Quantum bond vibrations in a C₂₀H₁₄²⁺ skeleton with two six-membered rings and two seven-membered rings

In a Su–Schrieffer–Heeger model without Coulomb terms, 18 π electrons in all, each of spin ½, move on 20 carbon atoms, bonded along 1–2–3–4–5–6–7–1, 3–11–10–9–8–4, 8–16–17–18–19–20–15–16, 9–12–13–14–15. The one-electron matrix h has −t on each of the 23 bonds, and each t is the coordinate of its own untruncated oscillator, with the potential (t − 1)²/κ and the quantum ω. In units of an unstrained bond's hopping, κ = 0.5 and ω = 0.1. Enclose the ground energy E, counted from the free oscillators' zero-point energy.

Bounds are rounded outwards (lower ones down, upper ones up), and both terms of a bond's energy are rounded so as to lower it. The tables' gaps come from the printed numbers.

At t = 1, det(x + h) = x²⁰ − 23x¹⁸ + 221x¹⁶ − 1161x¹⁴ − 4x¹³ + 3662x¹² + 52x¹¹ − 7161x¹⁰ − 260x⁹ + 8637x⁸ + 636x⁷ − 6157x⁶ − 798x⁵ + 2332x⁴ + 482x³ − 345x² − 108x − 7. The occupied Hückel levels are −2.489, −2.139, −1.828, −1.570, −1.478, −1.292, −1.136, −0.928, −0.745, which before rounding give −27.206. A Lewis structure that doubles 1–7, 2–3, 4–8, 5–6, 9–12, 10–11, 13–14, 15–20, 16–17, at t = 1.5, gives E ≤ −9·2.5 = −22.5.

At any geometry the electrons' energy is at least −tr|X| − 2μ, with X = h − μ, and tr|X| ≤ tr(A + XA⁻¹X)/2 for every matrix A > 0. That is quadratic in the t's, so H lies above a set of softened harmonic oscillators. For μ = 0 and a diagonal A, each atom adds −A/2. A bond gains −ct², with c the mean of 1/A on its two atoms, and its ground energy is −c/(1 − κc) + (ω/2)(√(1 − κc) − 1).
A = 2, as in McClelland's bound, gives E ≥ −20·1 − 23(0.6667 + 0.0067) = −35.4882. Better, take A = 1.9 on the 14 atoms with two bonds and 2.3 on the six atoms with three bonds:
ten bonds of type 2–2: c = 10/19, 1 − κc = 14/19, energy −0.7143 − 0.0071
eight bonds of type 2–3: c = 210/437, 1 − κc = 332/437, energy −0.6326 − 0.0065
five bonds of type 3–3: c = 10/23, 1 − κc = 18/23, energy −0.5556 − 0.0058
So E ≥ −(14·1.9 + 6·2.3)/2 − 10·0.7214 − 8·0.6391 − 5·0.5614 = −35.3338.

From above, relaxing the bonds to t = 1 + κp, with p the bond order, moves the levels to −3.17, −2.77, −2.39, −2.06, −1.93, −1.66, −1.50, −1.23, −1.01, at an elastic cost of 4.101. From the unrounded levels, that determinant gives E ≤ −31.300, and mixing in states with one phonon and one electron–hole pair gives E ≤ −31.360 (30 ms). The unrounded levels' HOMO–LUMO gap goes from 0.842 to 1.147. The tables give upper minus lower bound relative to the upper bound's gain over Hückel, here 4.154. The choice A = |X|, with μ at the Fermi level, makes the inequality exact at one geometry. At the relaxed one its diagonal is 1.76, 1.69, 2.04, 2.02, 1.70, 1.76, 1.73, 1.95, 2.04, 1.72, 1.72, 1.67, 1.77, 1.66, 2.05, 2.01, 1.72, 1.76, 1.77, 1.71. The first two rows are worked above, and each later bound is a separate certificate with a full matrix A.
A | E ≥ | gap
a number | −35.4882 | 99%
by number of bonds | −35.3338 | 96%
|X| with every t ≈ 1.30 | −31.572 | 5.1%
|X| at the relaxed geometry | −31.536 | 4.2%
optimized (80 ms) | −31.534 | 4.2%

At the relaxed geometry the comparison potential touches the true one and is convex, so for classical nuclei that geometry is the global minimum (to 10⁻⁶ in energy). The optimized A leaves frequencies of 0.71 to 0.88 times ω. Against the determinant it loses 0.234, 1.1% of that in the potential's minimum and 98.9% in zero-point energy, while the phonon admixture gains 0.060. Uncertified:
bonds | Hückel p | relaxed t | mean t in the lower bound
1–2 | 0.67 | 1.34 | 1.34
1–7 | 0.62 | 1.31 | 1.31
2–3 | 0.55 | 1.28 | 1.28
3–4 | 0.51 | 1.26 | 1.26
3–11, 9–10 | 0.52 | 1.25 | 1.25
4–5 | 0.57 | 1.29 | 1.29
4–8 | 0.49 | 1.23 | 1.23
5–6, 12–13 | 0.66 | 1.33 | 1.33
6–7 | 0.64 | 1.32 | 1.32
8–9 | 0.54 | 1.28 | 1.27
8–16 | 0.49 | 1.25 | 1.24
9–12 | 0.54 | 1.27 | 1.27
10–11 | 0.75 | 1.39 | 1.38
13–14 | 0.65 | 1.33 | 1.32
14–15 | 0.55 | 1.27 | 1.27
15–16 | 0.50 | 1.25 | 1.25
15–20 | 0.56 | 1.27 | 1.27
16–17 | 0.58 | 1.29 | 1.29
17–18 | 0.70 | 1.36 | 1.36
18–19 | 0.61 | 1.29 | 1.29
19–20 | 0.71 | 1.37 | 1.36

one change | range of relaxed t | E ≥, relaxed A | E ≥, optimized A | E ≤ | gap
ω = 0.03 | as above | −31.372 | −31.371 | −31.319 | 1.3%
ω = 0.3 | as above | −32.006 | −31.984 | −31.462 | 12%
ω = 0.5 | as above | −32.477 | −32.418 | −31.547 | 20%
ω = 1 | as above | −33.652 | −33.448 | −31.714 | 38%
κ = 0.1 | 1.05 to 1.08 | −28.078 | −28.077 | −28.038 | 4.7%
κ = 0.2 | 1.10 to 1.15 | −28.946 | −28.945 | −28.870 | 4.5%
κ = 0.3 | 1.14 to 1.23 | −29.811 | −29.810 | −29.701 | 4.4%
κ = 1.2 | 1.53 to 1.98 | −37.541 | −37.529 | −37.163 | 3.7%
κ = 1.5 | 1.63 to 2.25 | −40.116 | −40.095 | −39.652 | 3.6%